Is there a gap in a qubit chain with the moves 001 ↔ 010 and 101 ↔ 110?

Each site of an infinite chain has the states |0⟩, |1⟩, and H = Σhᵢ, where hᵢ acts on 3 consecutive sites as P₁ + P₂ + (1/2)P₃, with orthogonal projectors on
P₁: 3|001⟩ − |010⟩
P₂: 2|101⟩ − |110⟩
P₃: the span of |011⟩, |100⟩, |111⟩
Bound Δ, the infimum of the positive spectrum over all finite defects and domain walls between zero-energy states.

All bounds are rounded outwards (lower ones down, upper ones up). The percentage width comes from the printed bounds, as does the percentage after “at least”, which is rounded down.

The moves conserve the count N(1). Up to period 3, the repeating pattern on which no term acts is 0.

Upper bounds. H maps a finite defect in such patterns only to other shapes and positions of it, and any positive level among these is at least Δ (z is the Bloch phase per step, tried at ±1). A search of hundreds of defects for low levels gave this example:
- …000 1 000… only hops, in steps of 1. On it 10H = 15 − 3z − 3z⁻¹. At z = 1 this is 9/10.

On 4 sites, h₁+h₂ splits the strings on which it acts into connected classes:
0001 0010 0100: [[9,−3,0], [−3,10,−3], [0,−3,6]]/10, characteristic polynomial 200x³ − 500x² + 372x − 81, eigenvalues 0.391, 0.777, 1.33
0011 0101 0110 (and 1 more with this spectrum): [[14,−3,0], [−3,9,−4], [0,−4,7]]/10, characteristic polynomial 200x³ − 600x² + 524x − 119, eigenvalues 0.353, 1.07, 1.58
0111 (and 1 more with this spectrum): 1
1000: 1/2
1011 1101 1110: [[13,−4,0], [−4,10,−4], [0,−4,7]]/10, characteristic polynomial (x − 1)(100x² − 200x + 59), eigenvalues (10 − √41)/10, 1, (10 + √41)/10

On 5 sites, h₁+h₂+h₃ has these lowest classes:
00001 00010 00100 01000: [[9,−3,0,0], [−3,10,−3,0], [0,−3,15,−3], [0,0,−3,6]]/10, characteristic polynomial 400x⁴ − 1600x³ + 2208x² − 1242x + 243, eigenvalues 0.477, 0.635, 1.16, 1.73
00011 00101 00110 01001 01010 01100: [[14,−3,0,0,0,0], [−3,18,−4,−3,0,0], [0,−4,16,0,−3,0], [0,−3,0,15,−3,0], [0,0,−3,−3,10,−4], [0,0,0,0,−4,12]]/10, eigenvalues 0.535, 1.09, 1.36, 1.54, …
00111 01011 01101 01110: [[19,−3,0,0], [−3,14,−4,0], [0,−4,15,−4], [0,0,−4,12]]/10, characteristic polynomial 200x⁴ − 1200x³ + 2592x² − 2371x + 770, eigenvalues 0.797, 1.23, 1.84, 2.13
10000: 1/2
10001 10010 10100 11000: [[14,−3,0,0], [−3,15,−3,0], [0,−3,14,−4], [0,0,−4,7]]/10, characteristic polynomial (2x − 1)(2x − 3)(25x² − 75x + 52), eigenvalues 1/2, (15 − √17)/10, 3/2, (15 + √17)/10
10011 10101 10110 11001 11010 11100: [[19,−3,0,0,0,0], [−3,17,−4,−4,0,0], [0,−4,15,0,−4,0], [0,−4,0,16,−3,0], [0,0,−4,−3,11,−4], [0,0,0,0,−4,12]]/10, eigenvalues 0.522, 1.09, 1.50, 1.58, …

A short certificate, checked exactly, is M = 0.6{h₁,h₂} + 0.4{h₂,h₃} + {h₁,h₃} + ΣᵢΣ_P aᵢ(P) g(P) Pᵢ ≥ 0, where h = Σg(P) P:
projector | g | a₁, a₂, a₃ | g − Σa
P₁ | 1 | −0.35, 0.35, 0.13 | 0.87
P₂ | 1 | −0.25, 0.3, 0.08 | 0.87
P₃ | 1/2 | 0.01, 0.2, −0.58 | 0.87
The anticommutators have total weight 1 at each distance up to 2, as in H², and farther terms commute and have products ≥ 0. So the translates of M add up to at most H² − 0.87H, and Δ ≥ 0.87.

Lower bounds. Let εₘ be the least nonzero level of m consecutive terms with open ends. Terms more than 2 apart commute, so their products are ≥ 0, and ‖h‖ ≤ 1. Squaring the block and adding its translates, as Knabe did, then gives Δ ≥ (mεₘ − 2²)/(m − 2). Gosset and Mozgunov's weights j(m + 1 − j) on the terms give (275/252)(ε₉ − 123/275) at m = 9. More flexibly, a semidefinite program makes Σᵢⱼhᵢhⱼ/(m − |i − j|) − γΣhᵢ/m + Y⊗1 − 1⊗Y ≥ 0 on the block, where Y acts on the excited states of m − 1 terms, within each class of strings that they connect. Over all translates Y cancels and only distant products are missing, so H² ≥ γH and Δ ≥ γ.
m | largest matrix | εₘ ≥ | in the class of | Knabe | Gosset–Mozgunov | unknowns in Y | γ | seconds
3 | 6 | 0.4771 | 00001 | none | none | 27 | 0.899999 | 0.03
4 | 10 | 0.4967 | 000001 | none | none | – | not run | <0.01
5 | 20 | 0.4996 | 0000001 | none | none | – | not run | <0.01
6 | 35 | 0.4999 | 00000001 | none | none | – | not run | 0.01
7 | 70 | 0.4999 | 000000001 | none | none | – | not run | 0.02
8 | 126 | 0.4999 | 0000000001 | none | none | – | not run | 0.06
9 | 252 | 0.4999 | 00000000001 | 0.0713 | 0.0574 | – | not run | 0.2

What mattered at m = 3. Each version of that inequality is limited by a worst block state (uncertified), whose products at distance 0, 1, … add up to about the best γ, in units of its energy. With Y = 0 it has <1, 76, 24% of its energy on successive terms, whereas Y forces equal shares.
version | % of its energy in the leading parts of h | products by distance | γ
Y = 0 | P₃: 57, P₁: 43 | 0.716, −0.307, 0.032 | 0.440
full | P₃: 56, P₁: 44 | 0.722, −0.489, 0.667 | 0.899999

So 0.899999 ≤ Δ ≤ 9/10, a width of under 0.001% of the upper bound. The level ε₉ ≤ 0.5000, with ≈0, 89, 10, 1, <1, ≈0, ≈0, ≈0, ≈0% of its energy on successive terms, lies at least 44% below Δ: the ends put it inside the bulk gap.